Ising model on the triangular bilayer, with J₁, J₁′, J₂, J₃, J₄ and h

The infinite triangular bilayer consists of the integer points (x, y, z) with z = 0 or 1, with metric R² = x² + xy + y² + z². Each site has a spin σ = ±1, and H = Σ J σᵢσⱼ − Σ h σᵢ, counting each pair once, with couplings labelled by symmetry class.

class | R² | example | pairs per site
1 | 1 | (0,0,0) to (1,0,0), Δz = 0 | 3
1′ | 1 | (0,0,0) to (0,0,1), Δz = ±1 | 1/2
2 | 2 | (0,0,0) to (1,0,1) | 3
3 | 3 | (0,0,0) to (1,1,0) | 3
4 | 4 | (0,0,0) to (2,0,0), Δz = 0 | 3

Bound the ground-state energy per site, E₀, for (J₁, J₁′, J₂, J₃, J₄, h) = (20, −10, 11, 7, 3, 57), (5, 3, 2, 1, 3, 58) and (5, −3, 1, 3, 2, 32).

With spatial averages M = ⟨σ⟩ and C = ⟨σᵢσⱼ⟩, the energy per site is E = 3J₁C₁ + (1/2)J₁′C₁′ + 3J₂C₂ + 3J₃C₃ + 3J₄C₄ − hM. An inequality that holds in every state of a small cluster can be averaged over all the cluster's symmetry images. That makes it a linear constraint on these moments in any configuration, periodic or not. Below, a, b, c, … are the values on a cluster's sites, in order, and brackets give the classes of their pairs. Each step adds a constraint that the last optimum violates, and minimizes E again. The steps were picked from a wider search, with the final certificate known.

For (20, −10, 11, 7, 3, 57), E = −57M + 60C₁ − 5C₁′ + 33C₂ + 21C₃ + 9C₄. Term by term, E ≥ −185 at the moments (M, C₁, C₁′, C₂, C₃, C₄) = (1, −1, 1, −1, −1, −1).
On the pair a (0,0,0), b (1,0,0) [in class 1], L₁ = ⟨(1−a)(1−b)⟩ = 1 − 2M + C₁ ≥ 0. It was −2 at the last optimum; now linear programming gives E ≥ −128 at (0, −1, 1, −1, −1, −1).
On the triangle a (0,0,0), b (1,1,0), c (1,0,1) [ac, bc in class 2; ab in 3], ⟨(a+b+c)²⟩ = 3 + 4C₂ + 2C₃ ≥ 1, as the sum is odd, so L₂ = 1 + 2C₂ + C₃ ≥ 0. It was −2; now E ≥ −95 at (0, −1, 1, 0, −1, −1).
On (0,0,0), (1,0,0), (0,1,0) [all pairs in class 1], (a+b+c)² ≥ 1 gives L₃ = 1 + 3C₁ ≥ 0. It was −2; now E ≥ −74 at (1/3, −1/3, 1, 0, −1, −1).
On (0,0,0), (2,0,0), (0,2,0) [all pairs in class 4], (a+b+c)² ≥ 1 gives L₄ = 1 + 3C₄ ≥ 0. It was −2; now E ≥ −68 at (1/3, −1/3, 1, 0, −1, −1/3).
On (2,0,0), (0,1,0), (1,2,0) [all pairs in class 3], (a+b+c)² ≥ 1 gives L₅ = 1 + 3C₃ ≥ 0. It was −2; now E ≥ −65 at (1/3, −1/3, 1, −1/3, −1/3, −1/3).
On the tetrahedron a (0,0,0), b (1,1,0), c (1,0,1), d (0,1,1) [cd in 1; ac, ad, bc, bd in 2; ab in 3], ⟨(a+b+c+d−1)²⟩ = 5 − 8M + 2C₁ + 8C₂ + 2C₃ ≥ 1, so L₆ = 2 − 4M + C₁ + 4C₂ + C₃ ≥ 0. It was −4/3; now E ≥ −54 at (1/3, −1/3, 1, 0, −1/3, −1/3).
On the rhombus a (0,0,0), b (1,0,0), c (0,1,0), d (1,1,0) [ab, ac, bc, bd, cd in 1; ad in 3], ⟨(a+b+c+d−1)²⟩ = 5 − 8M + 10C₁ + 2C₃ ≥ 1, so L₇ = 2 − 4M + 5C₁ + C₃ ≥ 0. It was −4/3; now E ≥ −46 at (0, −1/3, 1, −1/3, −1/3, −1/3).
On a (0,0,0), b (1,0,0), c (2,0,0), d (0,1,0), e (1,1,0), f (0,2,0) [ab, ad, bc, bd, be, ce, de, df, ef in 1; ae, bf, cd in 3; ac, af, cf in 4], ⟨(a+b+c+d+e+f−1)²⟩ = 7 − 12M + 18C₁ + 6C₃ + 6C₄ ≥ 1, so L₈ = 1 − 2M + 3C₁ + C₃ + C₄ ≥ 0. It was −2/3; now E ≥ −40 at (0, −1/3, 1, −1/3, −1/3, 1/3).
On a (1,0,0), b (2,0,0), c (0,1,0), d (2,1,0), e (0,2,0), f (1,2,0), g (1,1,1) [ab, ac, bd, ce, df, ef in 1; ag, bg, cg, dg, eg, fg in 2; ad, ae, bc, bf, cf, de in 3; af, be, cd in 4], ⟨(a+b+c+d+e+f+2g−1)²⟩ = 11 − 16M + 12C₁ + 24C₂ + 12C₃ + 6C₄ ≥ 1, so L₉ = 5 − 8M + 6C₁ + 12C₂ + 6C₃ + 3C₄ ≥ 0. It was −2; now E ≥ −191/5 at (1/5, −1/3, 1, −1/3, 7/15, −1/15).
The certificate is E + 191/5 = (19/5)L₃ + (111/20)L₆ + (15/4)L₇ + (63/10)L₈ + (9/10)L₉ + 5(1 − C₁′), in which no term is negative. From above, a search of periodic cells suggests σ = −1 only where x − y ≡ 0, 2 mod 5 (10-site cell). Per cell 20 of 30, 0 of 5, 20 of 30, 8 of 30 and 16 of 30 pairs are antiparallel, which matches the optimum, so E₀ = −191/5.
Relative to the ordering energy (a uniformly random configuration’s energy minus this one’s), 191/5, the gap went 384%, 235%, 149%, 94%, 78%, 70%, 41%, 20%, 4.7%, 0, and dropping one constraint reopens it to 6.1% (L₃), 6.5% (L₆), 9.9% (L₇), 2.7% (L₈) or 4.7% (L₉). As C₃ = 7/15 − (13/15)L₃ − (6/5)L₆ + L₇ − (6/5)L₈ + (2/5)L₉, any configuration within ε of E₀ has 7/15 − (13/57)ε ≤ C₃ ≤ 7/15 + (4/9)ε.

For (5, 3, 2, 1, 3, 58), E = −58M + 15C₁ + (3/2)C₁′ + 6C₂ + 3C₃ + 9C₄. With L₁ to L₉, E ≥ −93/2 at (1, 1, −1, 1/3, −1/3, −1/3).
On (0,0,0), (2,0,0) [in class 4], L₁₀ = ⟨(1−a)(1−b)⟩ = 1 − 2M + C₄ ≥ 0. It was −4/3; now E ≥ −69/2 at (1, 1, −1, 1/3, −1/3, 1).
On (0,0,0), (1,0,1) [in class 2], L₁₁ = ⟨(1−a)(1−b)⟩ = 1 − 2M + C₂ ≥ 0. It was −2/3; now E ≥ −565/18 at (5/9, 1/9, −1, 1/9, −1/3, 1/9).
On (0,0,0), (1,1,0) [in class 3], L₁₂ = ⟨(1−a)(1−b)⟩ = 1 − 2M + C₃ ≥ 0. It was −4/9; now E ≥ −61/2 at (1/2, 0, −1, 0, 0, 0).
On (0,0,0), (0,0,1) [in class 1′], L₁₃ = ⟨(1−a)(1−b)⟩ = 1 − 2M + C₁′ ≥ 0. It was −1; now E ≥ −29 at (1/2, 0, 0, 0, 0, 0).
On a (0,0,0), b (1,0,0), c (0,1,0), d (0,0,1), e (1,0,1), f (0,1,1) [ab, ac, bc, de, df, ef in 1; ad, be, cf in 1′; ae, af, bd, bf, cd, ce in 2], ⟨(a+b+c+d+e+f−3)²⟩ = 15 − 36M + 12C₁ + 6C₁′ + 12C₂ ≥ 1, so L₁₄ = 7 − 18M + 6C₁ + 3C₁′ + 6C₂ ≥ 0. It was −2; now E ≥ −28 at (1/2, 0, 2/3, 0, 0, 0).
On a (0,−1,0), b (1,−1,0), c (−1,0,0), d (0,0,0), e (1,0,0), f (−1,1,0), g (0,1,0), k (0,0,1) [ab, ac, ad, bd, be, cd, cf, de, df, dg, eg, fg in 1; dk in 1′; ak, bk, ck, ek, fk, gk in 2; ae, af, bc, bg, cg, ef in 3; ag, bf, ce in 4], ⟨(a+b+c+d+e+f+g+k−5)²⟩ = 33 − 80M + 24C₁ + 2C₁′ + 12C₂ + 12C₃ + 6C₄ ≥ 1, so L₁₅ = 16 − 40M + 12C₁ + C₁′ + 6C₂ + 6C₃ + 3C₄ ≥ 0. It was −10/3; now E ≥ −53/2 at (2/3, 1/3, 1/3, 1/3, 5/9, 1/3).
The certificate is E + 53/2 = (15/2)L₁ + (15/2)L₁₀ + (3/2)L₁₁ + (1/4)L₁₃ + (1/4)L₁₄ + (1/2)L₁₅. Take σ = −1 only where x − y + 3z ≡ 0 mod 6 (12-site cell). Per cell 12 of 36, 2 of 6, 12 of 36, 8 of 36 and 12 of 36 pairs are antiparallel, which matches the optimum, so E₀ = −53/2.
Relative to the ordering energy, 53/2, the gap went 75%, 30%, 18%, 15%, 9.4%, 5.7%, 0, and dropping one constraint reopens it to 10% (L₁), 34% (L₁₀), 3.8% (L₁₁), 0.42% (L₁₃), 3.3% (L₁₄) or 5.7% (L₁₅). For general couplings the multipliers are (h − J₁′ − 6J₂ − 10J₃ − 6J₄)/2 on L₁, (6J₄ − 3J₃)/2 on L₁₀, (h − 6J₁ − J₁′ − 4J₃ − 6J₄)/2 on L₁₁, (J₁′ + h − 6J₁ − 6J₂ − 6J₄)/4 on L₁₃, (6J₁ + J₁′ + 6J₂ − 2J₃ + 6J₄ − h)/12 on L₁₄ and J₃/2 on L₁₅. Varying h alone, the proof holds for 57 ≤ h ≤ 61. Below 57 the structure is beaten by σ = −1 only at (0,0,0), (2,2,0), (0,0,1), (1,1,1), with periods (3,0,0), (0,3,0) (18-site cell), with moments (5/9, 1/9, 5/9, 1/9, 5/9, 1/9).

For (5, −3, 1, 3, 2, 32), E = −32M + 15C₁ − (3/2)C₁′ + 3C₂ + 9C₃ + 6C₄. With L₁ to L₁₅, E ≥ −359/22 at (13/33, 7/99, 1, −1/33, −7/33, −7/33).
On the sites of L₈, ⟨(a+b+c+d+e+f−3)²⟩ = 15 − 36M + 18C₁ + 6C₃ + 6C₄ ≥ 1, so L₁₆ = 7 − 18M + 9C₁ + 3C₃ + 3C₄ ≥ 0. It was −8/11; now E ≥ −31/2 at (1/3, 1/9, 1, 0, −1/3, −1/3).
On (0,0,0), (1,0,0), (0,0,1) [ab in 1; ac in 1′; bc in 2], (b+c−a)² ≥ 1 gives L₁₇ = 1 − C₁ − C₁′ + C₂ ≥ 0. It was −1/9; now E ≥ −46/3 at (1/3, 1/9, 8/9, 0, −1/3, −1/3).
On the sites of L₉, ⟨(a+b+c+d+e+f+g−2)²⟩ = 11 − 28M + 12C₁ + 12C₂ + 12C₃ + 6C₄ ≥ 1, so L₁₈ = 5 − 14M + 6C₁ + 6C₂ + 6C₃ + 3C₄ ≥ 0. It was −2; now E ≥ −29/2 at (1/3, 1/9, 1, 1/3, −1/3, −1/3).
On the regular hexagon a (1,0,0), b (2,0,0), c (0,1,0), d (2,1,0), e (0,2,0), f (1,2,0) [ab, ac, bd, ce, df, ef in 1; ad, ae, bc, bf, cf, de in 3; af, be, cd in 4], ⟨(a+b+c+d+e+f−3)²⟩ = 15 − 36M + 12C₁ + 12C₃ + 6C₄ ≥ 1, so L₁₉ = 7 − 18M + 6C₁ + 6C₃ + 3C₄ ≥ 0. It was −4/3; now E ≥ −83/6 at (1/3, −1/9, 1, 1/9, −1/9, 1/9).
On a (0,0,0), b (1,0,0), c (2,0,0), d (0,1,0), e (1,1,0), f (2,1,0), g (0,2,0), k (1,2,0), add these lines, whose means follow the arrows:
  −3(a + b + c + d + e + f + g + k) → −24M
  2fk + ab + ad + bc + bd + be + ce + cf + de + dg + ef + eg + ek + gk → 15C₁
  ae + bf + bg + cd + ck + dk + fg → 7C₃
  ac + ag + bk + cg + df → 5C₄
Over 2⁸ states the least sum is −9, so L₂₀ = 9 − 24M + 15C₁ + 7C₃ + 5C₄ ≥ 0. It was −8/9; now E ≥ −191/14 at (3/7, 1/21, 1, 1/21, 1/21, 1/21).
The certificate is E + 191/14 = (4/7)L₁₆ + (6/7)L₁₇ + (5/14)L₁₈ + (5/14)L₁₉ + (3/7)L₂₀ + (9/14)(1 − C₁′). Take σ = −1 only where 2x − y ≡ 0, 2 mod 7 (14-site cell). Per cell 20 of 42, 0 of 7, 20 of 42, 20 of 42 and 20 of 42 pairs are antiparallel, which matches the optimum, so E₀ = −191/14.
Relative to the ordering energy, 191/14, the gap went 20%, 14%, 12%, 6.3%, 1.4%, 0, and dropping one constraint reopens it to 1.2% (L₁₆), 0.17% (L₁₇), 1.9% (L₁₈), 1.9% (L₁₉) or 1.4% (L₂₀). The simpler choice of σ = −1 only where x − y ≡ 0 mod 4 (8-site cell) has moments (1/2, 0, 1, 0, 1/3, 1/3), so the certificate's nonzero terms are L₁₈ = 1, L₁₉ = 1 and L₂₀ = 1, and it lies (5/14)·1 + (5/14)·1 + (3/7)·1 = 8/7 above the lower bound.

The searches whose results were kept took 1 s.